Extinction rate of a population with one-way infection, hopping and triplet annihilation

Each site of an infinite chain is empty (0) or holds a particle (1). Strings of adjacent sites change as follows:
1 → 0 at rate 1
10 → 11 at rate 0.5
10 → 01 and 01 → 10 at rate 1.5 each
111 → 000 at rate 2
Bound the gap α above the empty state: the supremum of the rates at which the mean particle number decays exponentially from every finite start.

Bounds are rounded outwards (lower ones down, upper ones up). Percentages come from the printed bounds.

Let [w] count the occurrences of a pattern w, with * for any site, and let a prime denote the expected rate of change. Empty sites can be eliminated, as in [10] = [1] − [11]. Then
[1]′ = −0.5[1] − 0.5[11] − 6[111]
[11]′ = 0.5[1] − 5.5[11] + 3.5[1*1] − 4.5[111] − 4[1111]
[1*1]′ = 3.5[11] − 8[1*1] − 2.5[111] + 3.5[1**1] − 0.5[11*1] − 4[1111] − 2[1*111] − 2[111*1]
[111]′ = 0.5[11] + 0.5[1*1] − 9[111] + 2[1*11] + 1.5[11*1] − 4.5[1111] − 4[11111]

Lower bounds. These equations need not close. It is enough to find a combination F, at least a multiple of the particle number, with F′ ≤ −γF in every finite configuration; then α ≥ γ.
- F = [1] has F′ = −0.5[1] − 0.5[11] − 6[111]. On the configurations 1, 11, 101, 111, 1001, 1011, 1101, 1111, −F′/F is 0.50, 0.75, 0.50, 2.83, 0.50, 0.67, 0.67, 3.88. In general −F′ − 0.5F = 0.5[11] + 6[111] ≥ 0, so α ≥ 0.5.
- F = 10[1] − [11] = 9[1] + [01] has F′ = −5.5[1] + 0.5[11] − 3.5[1*1] − 55.5[111] + 4[1111]. On the configurations 1, 11, 101, 111, 1001, 1011, 1101, 1111, −F′/F is 0.55, 0.55, 0.73, 2.66, 0.55, 0.67, 0.67, 3.64. In general −F′ − 0.55F = 0.05[11] + 3.5[101] + 55[111] + 4[0111] ≥ 0, so α ≥ 0.55.
- F = 20[1] − 4[11] − 2[1*1] − 5[111] = 9[1] + 9[01] + 2[001] + 7[011] has F′ = −12[1] + 2.5[11] − 0.5[1*1] − 52[111] − 7[1**1] − 10[1*11] − 6.5[11*1] + 46.5[1111] + 4[1*111] + 4[111*1] + 20[11111]. On the configurations 1, 11, 101, 111, 1001, 1011, 1101, 1111, −F′/F is 0.60, 0.60, 0.64, 1.86, 0.78, 0.94, 0.88, 2.27. In general −F′ − 0.59F = 0.13[1] + 1.75[101] + 5.56[111] + 0.07[0010] + 47[0111] + 7[1001] + 16.93[1011] + 9.5[1101] + 4[00111] + 4[01101] + 28[01111] ≥ 0, so α ≥ 0.59.

Upper bounds. Ending the process once its particles span more than 3 sites only speeds the decay. The shapes 1, 11, 101, 111 then have the generator G = [[−1.5,0.5,0,0], [2,−5.5,3,0.5], [2,3,−9,0.5], [0,2,1,−8.5]]. The vector f = (28, 25, 17, 9) has −Gf = (29.5, 26, 17.5, 9.5) ≤ 1.06f, so α ≤ 1.06. Widths 2, 4, 6, 9, 12 with f optimized give 1.27, 0.917, 0.782, 0.713, 0.6935 (the last in 5 s).

An F with F′ ≥ −γF likewise gives α ≤ γ. Linear programs over the patterns up to each length, verified in integers, give:
length | α ≥ | α ≤ | seconds
1 | 0.500 | 7.00 | 0.2
2 | 0.550 | 2.83 | 0.2
3 | 0.605 | 1.56 | 0.2
4 | 0.654 | 1.12 | 0.2
5 | 0.671 | 0.891 | 0.4
6 | 0.679 | 0.797 | 0.8
8 | 0.6848 | 0.725 | 13

So 0.6848 ≤ α ≤ 0.6935, a width of 1.3% of the upper bound. Counts of single sites reach 72% of the upper bound.